Frustrating spins 1 on a polyhedron of 10 triangles and 1 quadrilateral

All 8 sites have spin s = 1. H = Σ J Sᵢ·Sⱼ over 17 bonds:
J = 3 on 1–5, 2–3, 3–4, 3–7, 3–8
J = 2 on 2–5, 4–5, 5–6, 5–7, 5–8
J = x on 1–2, 1–4, 2–8, 4–7, 6–7, 6–8, 7–8
As x rises from 0, bound the first point x* at which the ground state's total spin changes.

Bounds are rounded outwards (lower ones down, upper ones up), and the intercepts and slopes of the states' lines are rounded up. Percentages come from the printed bounds.

Write H = A + xB. For x ≤ 0, Lieb–Mattis applies to the sublattices {1,2,4,6,7,8} and {3,5}, of spins 6×1 = 6 and 2×1 = 2, so S = 4. Let E be the lowest energy with S = 4, and F that of the other 8 sectors. Certified diagonalization (<0.1 s) gives, at x = 0:
S | multiplets | energy ≥ | slope ⟨B⟩ ≤
0 | 91 | −20.001 | −1.999
1 | 232 | −23.281 | −0.110
2 | 280 | −26.189 | 2.417
3 | 238 | −28.072 | 4.313
4 | 154 | −30.073 | 6.818
5 | 76 | −19.637 | 6.838
6 | 28 | −6.974 | 6.870
7 | 7 | 7.908 | 6.919
The one sector left out has energy ≥ 24.999.

Split B into solvable pieces, with S(…) summing spins:
  S₂·S(1,8) ≥ −1×(2 + 1) = −3; likewise S₄·S(1,7)
  0.5 S(6,7,8)² ≥ 0
Subtract the squares' s(s+1) terms, 1.5×2 = 3. So B ≥ −2×3 − 3 = −9. By Weyl, F ≥ −28.072 − 9x while E's state at x = 0 gives E ≤ −30.072 + 6.818x, so x* ≥ 2/15.818 ≥ 0.126.

E and F are concave, so they lie above their chords and below their states' lines ⟨A⟩ + x⟨B⟩. The spin holds while one of E's lines is under F's chords, and has changed once one of F's lines is under E's chords. A coarse scan first finds the spin changed at x = 1, so start there.
x = 1: E ≥ −23.302 with line −30.012 + 6.711x, and F ≥ −24.374 (S = 2) with line −25.315 + 0.942x.
  −30.012 + 6.711x minus F's chord is −1.94 at 0 and 1.073 at 1, so x* ≥ 1×1.94/3.013 ≥ 0.64.
  S = 3's line from x = 0, −28.071 + 4.313x, minus E's chord is 2.002 at 0 and −0.456 at 1, so x* ≤ 1×2.002/2.458 ≤ 0.82.
x = 0.7: E ≥ −25.322 with line −30.046 + 6.751x, and F ≥ −25.295 (S = 3) with line −27.905 + 3.73x.
  [0, 0.7] is safe: at worst, at 0.7, −25.320 < −25.295.
  −30.046 + 6.751x minus F's chord is −0.0253 at 0.7 and 1.079 at 1, so x* ≥ 0.7 + 0.3×0.0253/1.1043 ≥ 0.7068.
  −27.905 + 3.73x minus E's chord is 0.028 at 0.7 and −0.873 at 1, so x* ≤ 0.7 + 0.3×0.028/0.901 ≤ 0.7094.
x = 0.71: E ≥ −25.2539 with line −30.0461 + 6.7497x, and F ≥ −25.2574 (S = 3) with line −27.902 + 3.725x.
  −30.0461 + 6.7497x minus F's chord is −0.02631 at 0.7 and 0.003587 at 0.71, so x* ≥ 0.7 + 0.01×0.02631/0.029897 ≥ 0.7088.
  −27.902 + 3.725x minus E's chord is 0.0275 at 0.7 and −0.00335 at 0.71, so x* ≤ 0.7 + 0.01×0.0275/0.03085 ≤ 0.7090.

So 0.7088 ≤ x* ≤ 0.7090. The width is 0.028% of the lower end, and Weyl's bound reached 18% of that end. To first order in x, S = 3 would cross at (−28.072 + 30.073)/(6.818 − 4.313) ≈ 0.799. Classical spins start to cant near 0.703. Further diagonalization finds a ground state with S = 3 at x = 0.711; S = 2 at x = 1; S = 0 at x = 2, 3 and 4; S = 1 at x = 6; S = 0 at x = 10 and 20.